A particle in a polyiamond of 20 triangles

·· ·· ·· ▲A ·· ·· ·· ··
·· ▼B ▲C ▼D ▲E ▼F ▲G ··
·· ▲H ▼I ▲J ▼K ▲L ▼M ▲N
▲O ▼P ▲Q ▼R ▲S ▼T ·· ··

These equilateral triangles of side 1 are joined along their common edges. Bound the lowest eigenvalue λ₁ of the continuum −∇² with hard walls. How much must be known about the higher levels?

Bounds are rounded outwards (lower ones down, upper ones up), and the tabulated levels μ are rounded down and Ritz values up. Gaps come from the printed bounds.

The area is 5√3, so Faber–Krahn gives λ₁ ≥ 2.097. Along the three lattice directions, chord lengths ℓ are at most (4, 4, 3) in I; (4, 3, 3) in C, D, J, K and L; (3, 3, 3) in E, R, S and T. Each chord costs at least π²/ℓ², |∇ψ|² is 2/3 of the three squared derivatives' sum, and no triangle, listed or not, has a smaller Σ1/ℓ² than the first, so λ₁ ≥ (2π²/3)(1/16 + 1/16 + 1/9) ≥ 1.553.

Crouzeix–Raviart functions are linear on each triangle and match only at edge midpoints. Their lowest level μ obeys μu = 16u − 4s, where s sums u over the other edges of an edge's two triangles. By Collatz–Wielandt, the largest s/u for any positive u on the 23 inner edges bounds μ from below:

edge | u | s | s/u ≤
AD | 39 | 63 + 70 = 133 | 3.411
BC | 39 | 63 + 70 = 133 | 3.411
CD | 63 | 39 + 39 + 70 + 70 = 218 | 3.461
CI | 70 | 39 + 63 + 54 + 86 = 242 | 3.458
DE | 70 | 39 + 63 + 53 + 87 = 242 | 3.458
EF | 53 | 70 + 87 + 24 = 181 | 3.416
EK | 87 | 70 + 53 + 96 + 82 = 301 | 3.460
FG | 24 | 53 + 30 = 83 | 3.459
GM | 30 | 24 + 53 + 24 = 101 | 3.367
HI | 54 | 70 + 28 + 86 = 184 | 3.408
HP | 28 | 54 + 16 + 25 = 95 | 3.393
IJ | 86 | 70 + 54 + 96 + 77 = 297 | 3.454
JK | 96 | 87 + 86 + 77 + 82 = 332 | 3.459
JR | 77 | 86 + 96 + 42 + 42 = 266 | 3.455
KL | 82 | 87 + 96 + 53 + 47 = 283 | 3.452
LM | 53 | 30 + 82 + 47 + 24 = 183 | 3.453
LT | 47 | 82 + 53 + 26 = 161 | 3.426
MN | 24 | 30 + 53 = 83 | 3.459
OP | 16 | 28 + 25 = 53 | 3.313
PQ | 25 | 28 + 16 + 42 = 86 | 3.440
QR | 42 | 77 + 25 + 42 = 144 | 3.429
RS | 42 | 77 + 42 + 26 = 145 | 3.453
ST | 26 | 47 + 42 = 89 | 3.424

So μ ≥ 16 − 4×218/63 = 136/63, from CD. Liu's bound 1/λ₁ ≤ 1/μ + (0.1893h)² allows for what such functions miss on triangles of side h. With h = 1 it gives λ₁ ≥ 2.003. From above, take a continuous piecewise linear ψ with these values on the lattice with h = 1/2, where dots lie on the wall:

                 ·
               ·   ·
     ·   ·   ·   4   ·   ·   ·
       ·   4  10  11   9   6   ·
         ·  11  17  17  13   6   ·
       ·   9  17  20  17  10   3   ·
     ·   6  13  17  16  10   ·   ·   ·
   ·   2   6   9  10   7   ·
 ·   ·   ·   ·   ·   ·   ·

With Σψ² = 3562 and Σψψ′ = 8998 over neighbouring pairs, λ₁ ≤ 32(10686 − 8998)/(10686 + 8998) ≤ 2.745. On finer meshes, the same two methods give:

h | edges | μ | lower | upper | gap/upper | time
1/2 | 106 | 2.446 | 2.393 | 2.737 | 13% | 9 ms
1/4 | 452 | 2.5192 | 2.505 | 2.608 | 3.9% | 20 ms
1/8 | 1864 | 2.543 | 2.539 | 2.571 | 1.2% | 30 ms
1/16 | 7568 | 2.55087 | 2.5499 | 2.5599 | 0.39% | 0.3 s (also bounding λ₂ to λ₅)

The finest mesh also proves λ₂ ≥ ρ = 5.7. For a normalized trial state u of energy Λ < ρ and a field σ with div σ = −Λu, let η² = ∫|σ − ∇u|². Lehmann–Goerisch gives 1/λ₁ ≤ 1/Λ + ρη²/(Λ²(ρ − Λ)).

degree | triangles | η² | lower | upper Λ | gap/upper | time
2 | 80 | 0.015 | 2.539 | 2.567 | 1.1% | 10 ms
4 | 80 | 0.0026 | 2.5518 | 2.5566 | 0.19% | 10 ms
2 | 152, graded | 0.0030 | 2.5522 | 2.5577 | 0.22% | 10 ms
4 | 224, graded | 1.4×10⁻⁵ | 2.554829 | 2.554855 | 0.0010% | 30 ms

Keep degree 4 without grading, whose lowest Ritz values are 2.5566, 5.719, 6.846 and 9.409. With n states, ρ must bound level n + 1 and exceed the n-th of these.

n | source of ρ | ρ | λ₁ ≥ | gap/2.5566
1 | two equal discs (Krahn–Szegő) | 4.19 | 2.5499 | 0.26%
1 | h = 1/2 | 5.20 | 2.5514 | 0.20%
1 | h = 1/4 | 5.57 | 2.5517 | 0.19%
1 | h = 1/16 | 5.70 | 2.5518 | 0.19%
2 | h = 1/16 | 6.81 | 2.5524 | 0.16%
4 | h = 1/16 | 12.0 | 2.5532 | 0.13%